The lowest ⁵S level of Ni²⁴⁺, by a homotopy in the repulsion

Ni²⁴⁺ has four electrons around a clamped point nucleus of charge Z = 28. In the continuum, H = Σᵢ(pᵢ²/2 − 28/rᵢ) + Σᵢ<ⱼ 1/rᵢⱼ hartree. The sector ⁵S has spin 2, L = 0 and even parity, with multiplets at E₁ ≤ E₂ ≤ …. Enclose E₁, starting from the fact that E₃ and the levels below it are at least what they would be without repulsion.

Bounds on energies are rounded outwards (lower ones down, upper ones up). Gaps and distances come from the printed numbers.

In lengths 1/Z, H/Z² = H₀ + λV, where H₀ is hydrogenic, V is the repulsion and λ = 1/Z. As V ≥ 0, each level eₖ(λ) rises with λ, so a lower bound proved at one λ holds at all larger ones. Near λ = 0:
k | configuration | eₖ(0) | slope
1 | 1s2s2p3p | −29/36 ≥ −0.80556 | 0.8278
2 | 1s2s2p4p | −25/32 ≥ −0.78125 | 0.7139
3 | 1s2s2p5p | −77/100 ≥ −0.77000 | 0.6565

Temple's inequality needs a lower bound on e₂ above the trial energy. To first order, e₁ passes e₂(0) at Z = 0.8278/0.02431 = 34.1. So we start higher, from ρ = e₃(0), and raise λ, if there's room, until the level beneath has nearly reached ρ. The Lehmann–Goerisch method, in ball arithmetic, then bounds all levels under ρ from below, and the best bound so far on the top one is the next ρ. The trial functions are sums of Gaussians exp(−Σ aᵢⱼ rᵢ·rⱼ), projected on ⁵S.

1. λ = 0.0124, with ρ = −0.77000 ≤ e₃. First order would put e₂ at −0.7724. With 280 Gaussians (220 s) the Ritz values are −0.79537 and −0.77246, and the lower bounds −0.79554 and −0.77531. The top Ritz value is 0.00246 below ρ, and the new bound on e₂ is 0.00285 below that.

So E₂ ≥ −0.77531Z² for every Z ≤ 80.6. The chain has kept 53% of the distance from e₂(0) to e₃(0). With this ρ, one vector of 240 Gaussians, reoptimized for each Z, gives the following, where gaps are relative to the upper bound's rise above e₁(0).
Z | e₁ ≤ | distance below ρ | e₁ ≥ | gap
27 (Co²³⁺) | −0.775633 | 0.000323 | −0.780179 | 15%
28 (Ni²⁴⁺) | −0.776676 | 0.001366 | −0.777976 | 4.5%
29 (Cu²⁵⁺) | −0.777649 | 0.002339 | −0.778341 | 2.5%
31 (Ga²⁷⁺) | −0.779410 | 0.004100 | −0.779776 | 1.4%

For Z = 28, multiplying by 784 gives −609.94 ≤ E₁ ≤ −608.91 and E₂ − E₁ ≥ 1.0. The bare e₂(0) would have been 0.0046 too low. No such chain can start above H₀'s continuum, which is no higher than −3/4 in this sector. To first order e₁ gets there at Z = 15.